Proving the ground-state spin of a dimer of face-sharing t₂g ions with five electrons as the crystal field varies

The cluster has six orbitals and five electrons, with model parameters in eV:
- ions A and B: orbitals a, e and e′ at ε = 0, with a raised by 1; U = 1.5, J = 0.3
Each atom has Σ εᵢnᵢ + U Σ nᵢ↑nᵢ↓, plus Kanamori's (U − 5J/2)nᵢnⱼ − 2J Sᵢ·Sⱼ + J(c†ᵢ↑c†ᵢ↓cⱼ↓cⱼ↑ + h.c.) for each pair of its orbitals. The hopping −t Σσ (c†ᵢσ cⱼσ + h.c.) has t = 1 for A(a)–B(a); t = −0.25 for A(e)–B(e) and A(e′)–B(e′).

Let H(λ) be this Hamiltonian with λ eV added to the levels of A(a) and B(a). E(S) is the finite model's lowest energy with five electrons and total spin S. Which spin is lowest at each point of 0 ≤ λ ≤ 1.5?

Lower bounds are rounded down (after a tiny safety margin that can shift even round values), intervals where the spin is proved are rounded inwards, and those that contain a crossing outwards. Percentages come from the printed intervals.

Values on a grid prove nothing in between, but each E is a minimum of functions linear in λ, and so is concave. It therefore lies above the chord through any two lower bounds, between their points, and below the straight line ⟨H(λ)⟩ of any one trial state, whose slope is that state's occupation of the raised orbitals. The lower bounds below come from verified Cholesky factorizations (the numbers of multiplets are 210 for S = 1/2 and 84 for S = 3/2; 0.3 s in all), and the lines from the lowest state at each point, rounded upwards.

λ | E(1/2) ≥ | line above E(1/2) | E(3/2) ≥ | line above E(3/2) | other spins ≥
0 | 2.3991 | 2.3992 + 1.0007λ | 2.3724 | 2.3725 + 1.0004λ | 2.3999
0.5 | 2.8993 | 2.3992 + 1.0005λ | 2.8725 | 2.3725 + 1.0003λ | 2.8999
0.8 | 3.1995 | 2.3993 + 1.0004λ | 3.1726 | 2.3725 + 1.0002λ | 3.1999
0.85 | 3.2320 | 3.2147 + 0.0205λ | 3.2226 | 2.3725 + 1.0002λ | 3.2499
0.862 | 3.2322 | 3.215 + 0.0201λ | 3.2346 | 2.3725 + 1.0002λ | 3.2619
1 | 3.2347 | 3.2186 + 0.0162λ | 3.3258 | 3.3108 + 0.0151λ | 3.3999
1.5 | 3.2407 | 3.2274 + 0.009λ | 3.3314 | 3.3189 + 0.0084λ | 3.8999

The lines above E(1/2) from λ = 1 and 1.5 meet at λ ≈ 1.222, at a height of 3.2384. The nearest rival chord, under E(3/2), is at 3.3283 there and clears both ends too, so S = 1/2 on that whole interval. Between λ = 0.85 and 0.862, the chord under E(1/2) minus the line 2.3725 + 1.0002λ above E(3/2) goes from 0.00933 to −0.0024724, which gives S = 3/2 from 0.85 up to 0.85948. The points were chosen one at a time, each near the middle of a long stretch that was still open. Using every interval's chords and the lines from its two ends, they decide this much:

point added | proved | share of the range left open
0 and 1.5 | S = 3/2 on (0, 0.06); S = 1/2 on (1.36, 1.5) | 87%
1 | S = 3/2 on (0, 0.16); S = 1/2 on (0.91, 1.5) | 50%
0.5 | S = 3/2 on (0, 0.58); S = 1/2 on (0.9, 1.5) | 21%
0.8 | S = 3/2 on (0, 0.83); S = 1/2 on (0.88, 1.5) | 3.3%
0.85 | S = 3/2 on (0, 0.8594); S = 1/2 on (0.8643, 1.5) | 0.33%
0.862 | S = 3/2 on (0, 0.85948); S = 1/2 on (0.85968, 1.5) | 0.013%

The quartet and the doublet cross somewhere in 0.85948 ≤ λ ≤ 0.85968. At λ = 0.862 their lines' slopes are 1.0002 and 0.0201, so raising λ favours the doublet.